21 particles with the Riesz repulsion 1/r⁹ in a periodic 3D cell

21 identical classical particles lie in a periodic cell of volume 21, which is a 2 : 2 : 1 box. They and their images interact by v(r) = 1/r⁹. Enclose e₀, the least value of the energy per particle e.

Bounds are rounded outwards (lower ones down, upper ones up). Gaps come from the printed bounds.

The edges are 3.476, 3.476, 1.738, and the wave exp(2πik·x) with indices (n₁ n₂ n₃) has k² = q/12.083, where q = n₁² + n₂² + 4n₃². Take Ewald's split v = s + w with s = ∫ exp(−τr²) τ^(7/2) dτ/Γ(9/2) over τ > π, and let a hat denote the Fourier transform. Then e = b + ½ Σ s(r) + ½ Σ m ŵ(k). The first sum is over a particle's partners and images, averaged over particles, and the second over k ≠ 0, with m = |Σ exp(2πik·x)|²/441. The constant is b = [ŵ(0) − w(0)]/2 = 0.825. Both sums are nonnegative, so e₀ ≥ 0.82.

A Bravais lattice fits if its reciprocal basis has integer indices with determinant ±21. The best found are:
basis | q | first three r (partners) | ½ Σ s | ½ Σ m ŵ | e, at most
(2 2 −1) (1 0 2) (4 −1 0) | 12, 17, 17 | 1.073 (6), 1.138 (4), 1.367 (4) | 1.33 | 0.25 | 2.41
(0 3 1) (3 0 −1) (1 −3 1) | 13, 13, 14 | 1.024 (2), 1.037 (2), 1.113 (2) | 1.48 | 0.25 | 2.56
(2 2 −1) (3 −2 0) (1 3 1) | 12, 13, 14 | 1.02 (4), 1.089 (2), 1.196 (2) | 1.609 | 0.265 | 2.70
(3 0 −1) (2 3 0) (1 0 2) | 13, 13, 17 | 0.954 (2), 1.138 (2), 1.159 (4) | 1.74 | 0.26 | 2.83
None of 304 numerical descents beats the first.

Following Delsarte and Yudin, move a function g(x) = Σ g_k cos(2πk·x)/21 from the first sum to the second. Both stay nonnegative if g lies below s summed over images and g_k ≥ −ŵ(k), and the bound rises by [g₀ − g(0)]/2. Linear programs find g, and Taylor bounds on boxes prove the inequality. Gaps are relative to the 1.59 between b and the upper bound. Unused waves have g_k = 0, so their ½ Σ m ŵ is dropped, which is listed for the best trial on the same scale. The relaxed (dual) optimum can give an unused wave an impossible m ≤ −0.002, and the first with k² < 5.5 is named.
q up to | waves | lower bound | gap | dropped | violated | seconds
4 | 14 | 0.96 | 91% | 15% | m(1 0 1) = −0.31 | 0.2
8 | 50 | 1.60 | 51% | 15% | m(2 1 1) = −0.12 | 0.2
14 | 118 | 1.98 | 27% | 5.8% | m(1 0 2) = −0.034 | 0.3
29 | 348 | 2.14 | 17% | under 0.1% | m(5 1 1) = −0.16 | 0.8
44 | 622 | 2.18 | 14% | under 0.1% | m(5 4 1) = −0.037 | 1.9
58 | 950 | 2.18 | 14% | under 0.1% | m(4 3 3) = −0.022 | 1.8
So 2.18 ≤ e₀ ≤ 2.41.

Some waves of the best certificate, with m averaged over those related by symmetry (uncertified; 0 means zero within the solvers' tolerance):
indices | number | q | k | ŵ | ŵ + g_k | m, relaxed | m, trial
(1 0 0) | 4 | 1 | 0.288 | 3.40 | 9.34 | 0 | 0
(1 1 0) | 4 | 2 | 0.407 | 2.39 | 6.81 | 0 | 0
(0 0 1) | 2 | 4 | 0.575 | 1.21 | 3.48 | 0 | 0
(2 0 1) | 8 | 8 | 0.814 | 0.337 | 0.689 | 0 | 0
(2 2 0) | 4 | 8 | 0.814 | 0.337 | 0.697 | 0 | 0
(2 1 1) | 16 | 9 | 0.863 | 0.247 | 0.406 | 0 | 0
(3 0 0) | 4 | 9 | 0.863 | 0.247 | 0.430 | 0 | 0
(3 1 0) | 8 | 10 | 0.910 | 0.182 | 0.248 | 0 | 0
(2 2 1) | 8 | 12 | 0.997 | 0.0989 | 0.017 | 0 | 0.25
(3 0 1) | 8 | 13 | 1.037 | 0.0732 | 0 | 0.024 | 0
(3 2 0) | 8 | 13 | 1.037 | 0.0732 | 0 | 0.012 | 0
(3 1 1) | 16 | 14 | 1.076 | 0.0543 | 0 | 0.28 | 0.13
(0 0 2) | 2 | 16 | 1.151 | 0.0300 | 0 | 0.60 | 0
(4 0 0) | 4 | 16 | 1.151 | 0.0300 | 0 | 0.14 | 0
(1 0 2) | 8 | 17 | 1.186 | 0.0223 | 0 | 0.039 | 0.25
(3 2 1) | 16 | 17 | 1.186 | 0.0223 | 0 | 0.22 | 0.25
(4 1 0) | 8 | 17 | 1.186 | 0.0223 | 0 | 0.13 | 0.25
(1 1 2) | 8 | 18 | 1.221 | 0.0166 | 0 | 0.035 | 0
(3 3 0) | 4 | 18 | 1.221 | 0.0166 | 0 | 0.16 | 0
(2 0 2) | 8 | 20 | 1.287 | 0.00929 | 0 | 0.059 | 0
(5 1 0) | 8 | 26 | 1.467 | 0.00165 | 0.043 | 0 | 0.25
Over all waves, and from unrounded values, the trial's ½ Σ (ŵ + g_k) m is 46% of the gap, with 20% from (5 1 0), and its pairs' s − g is the rest.

The infinite fcc crystal has e = 2.21. That lies within the enclosure, so no frustration is proved.